Whole electrons as constraints: quartet AlSi as its bond stretches, (7e, 8o)

The bond length is set to r = 2.42, 4.8, 6 and 7.7 Å. At each point H is the Coulomb Hamiltonian of 7 electrons in the 8 active orbitals of a ⁴A₂ CASSCF/def2-SVP solution, with 10 inner orbitals (6 a₁, 2 b₁, 2 b₂) kept full. This finite model is defined by its integrals in double precision, and its lower bounds say nothing about the continuum.

The active orbitals are rotated to diagonalize their Löwdin population on one side of the bond, A (Al), assigned to A if that exceeds ½, and made natural within each side. At 7.7 Å, A has orbitals 1, 2, 3 and 4 of these (C2v labels):
1 (a₁): Al 3sσ
2 (a₁): Al 3pσ
3 (b₁): Al 3pπ
4 (b₂): Al 3pπ
5 (a₁): Si 3sσ
6 (b₁): Si 3pπ
7 (b₂): Si 3pπ
8 (a₁): Si 3pσ

E(r) is H's lowest quartet eigenvalue, in millihartree (mEh) from −530.650 hartree, and the stretching energy is E(7.7 Å) − E(2.42 Å). Do the density-matrix lower bounds share out fractions of an electron, and what does it buy to forbid that?

Energy bounds are rounded outwards (lower ones down, upper ones up). The gaps and percentages that follow come from the printed numbers, and are rounded up where marked ≤.

⟨H⟩ is linear in the one- and two-electron density matrices (the moments), so its minimum under conditions that every state obeys is a lower bound, here certified in interval arithmetic. The minimizing moments are called the optimum. With annihilators a, occupations n = a†a and their total N, ⟨B†B⟩ ≥ 0 for any linear combination B of monomials aa (D), a†a† (Q) or a†a (G). For aaa (T1) or a†aa (T2), the three-electron terms cancel in ⟨B†B + BB†⟩ ≥ 0. With S_z = S = 3/2, the sum rules are ⟨X(N↑ − 5)⟩ = ⟨X(N↓ − 2)⟩ = ⟨XS₊⟩ = 0 for X = 1 or a†a.

A count K, meaning a sum of occupations with integer coefficients, has integer eigenvalues, so ⟨(K − j)(K − j − 1)⟩ ≥ 0 for every whole j. This cut is linear in the moments. It says that if ⟨K⟩ has the fractional part f, then K's variance is at least f(1 − f), where G only asks for 0.

Full CI gives a numerically exact trial state Ψ, and a stretching energy of 76.787 mEh. Each lower bound below is followed by its gap to the trial energy, as a share of that. N_A counts the active electrons on A, and is listed by its mean and variance (rounded and uncertified).
r | E ≤ | N_A in Ψ | E ≥ by DQG | its N_A | E ≥ by DQG+T1+T2 | its N_A
2.42 Å | −0.307 | 2.976, 0.558 | −9.33 (12%) | 2.990, 0.508 | −0.660 (0.46%) | 2.978, 0.554
4.8 Å | 72.788 | 2.970, 0.032 | 71.714 (1.4%) | 2.967, 0.034 | 72.781 (0.0091%) | 2.970, 0.032
6 Å | 75.812 | 2.998, 0.002 | 75.194 (0.80%) | 2.997, 0.003 | 75.811 (≤ 0.0014%) | 2.998, 0.002
7.7 Å | 76.480 | 3.000, 0.000 | 75.947 (0.69%) | 2.999, 0.000 | 76.479 (≤ 0.0014%) | 3.000, 0.000
At 7.7 Å neither optimum clearly breaks the cut for N_A, but other counts can still be too sharp.

At 7.7 Å, Ψ has the leading weights |21002110⟩ 0.935, |01022110⟩ 0.021, |01202110⟩ 0.021, |21000112⟩ 0.016 (digits are occupations), and the mean occupations 1.91, 1.00, 0.04, 0.04, 1.96, 1.00, 1.00, 0.04. The DQG optimum has 1.90, 0.99, 0.05, 0.05, 1.96, 1.00, 1.00, 0.04. A search over coefficients 0 and ±1 now adds, at first one at a time, cuts that are violated by over 0.001 (n with no arrow counts both spins). Each line describes the optimum under the cuts above it, only the first few are shown, and a sum marked ≈ was taken before rounding. From DQG, each line's cut is the best of up to six tried.

From DQG, where E ≥ 75.947:
K = n₁↑ + n₇ − n₁↓ − n₂↑ has the mean 0.0134 and the variance 0.0036, below 0.0134×0.9866 = 0.0132 (in Ψ, 0.0000 and 0.0000). Imposing ⟨K(K − 1)⟩ ≥ 0 gives E ≥ 75.972, with 4.7% of the gap closed.
K = n₃↑ + n₄↑ + n₇↑ − n₅↑ − n₈↑ has the mean 0.044 and the variance 0.031, below 0.044×0.956 = 0.042 (in Ψ, 0.034 and 0.056). Imposing ⟨K(K − 1)⟩ ≥ 0 gives E ≥ 75.980, with 6.2% of the gap closed so far.
K = n₁↓ + n₂↑ + n₃↓ + n₄↑ + n₅↑ + n₇↓ − n₁↑ − n₃↑ − n₄↓ has the mean 1.9735 and the variance 0.0171, below 0.9735×0.0265 = 0.0258 (in Ψ, 1.9862 and 0.0195). Imposing ⟨(K − 1)(K − 2)⟩ ≥ 0 gains next to nothing.
K = n₁↓ + n₂↑ + n₃↑ + n₄↓ + n₅↑ + n₇ − n₁↑ − n₃↓ − n₄↑ − n₅↓ − n₈↓ has the mean 1.9747 and the variance 0.0153, below 0.9747×0.0253 = 0.0247 (in Ψ, 1.9893 and 0.0227). Imposing ⟨(K − 1)(K − 2)⟩ ≥ 0 gains next to nothing.
K = n₁↓ + n₂ + n₇ − n₁↑ has the mean 1.9867 and the variance 0.0079, below 0.9867×0.0133 = 0.0131 (in Ψ, 2.0000 and 0.0000). Imposing ⟨(K − 1)(K − 2)⟩ ≥ 0 gives E ≥ 76.001, with 10% of the gap closed so far.

At 4.8 Å, the orbitals are 1 [Al 3sσ, a₁], 2 [Al 3pσ, a₁], 3 [Al 3pπ, b₁], 4 [Al 3pπ, b₂], 5 [Si 3sσ, a₁], 6 [Si 3pπ, b₂], 7 [Si 3pπ, b₁] and 8 [Si 3pσ, a₁], with the first 4 on A. Ψ has the leading weights |21002110⟩ 0.903, |20002111⟩ 0.029, |01202110⟩ 0.020, |01022110⟩ 0.020, and the mean occupations 1.91, 0.97, 0.04, 0.04, 1.96, 1.00, 1.00, 0.07. The DQG optimum has 1.90, 0.96, 0.05, 0.05, 1.96, 1.00, 1.00, 0.08.

From DQG, where E ≥ 71.714:
K = n₃↓ + n₄↑ + n₆ − n₄↓ has the mean 1.0273 and the variance 0.0236, below 0.0273×0.9727 = 0.0266 (in Ψ, 1.0220 and 0.0216). Imposing ⟨(K − 1)(K − 2)⟩ ≥ 0 gives E ≥ 71.722, with 0.7% of the gap closed.
K = n₁↓ + n₃↑ + n₇ + n₈↓ − n₁↑ − n₃↓ − n₈↑ has the mean 0.9545 and the variance 0.0394, below 0.9545×0.0455 = 0.0434 (in Ψ, 0.9615 and 0.0376). Imposing ⟨K(K − 1)⟩ ≥ 0 gains next to nothing.
K = n₁↑ + n₂↓ + n₃↑ + n₄↓ + n₅↑ + n₈↓ has the mean 2.0107 and the variance 0.0080, below 0.0107×0.9893 = 0.0106 (in Ψ, 2.0026 and 0.0040). Imposing ⟨(K − 2)(K − 3)⟩ ≥ 0 gives E ≥ 71.732, with 1.7% of the gap closed so far.

The lower bounds after up to 103 such cuts each (at most 12 a round), with the share of each gap that the cut for N_A alone closes, and that all of them close (– if the search found none violated by over 0.001 at the start, or there was no gap):
r | DQG and cuts | N_A alone | all cuts | DQG+T1+T2 and cuts | N_A alone | all cuts
2.42 Å | −9.33 (12%) | – | – | −0.660 (0.46%) | – | –
4.8 Å | 71.773 (1.3%) | – | 5.5% | 72.781 (0.0091%) | – | –
6 Å | 75.442 (0.48%) | – | 40% | 75.811 (≤ 0.0014%) | – | –
7.7 Å | 76.217 (0.34%) | – | 51% | 76.479 (≤ 0.0014%) | – | –

At 7.7 Å, DQG with cuts (95 s, the whole search included) is still looser than DQG+T1+T2 without (23 s). In this orbital space the stretching energy is at least 75.947 − (−0.307) = 76.254 mEh by DQG, and at least 76.479 − (−0.307) = 76.786 by DQG+T1+T2.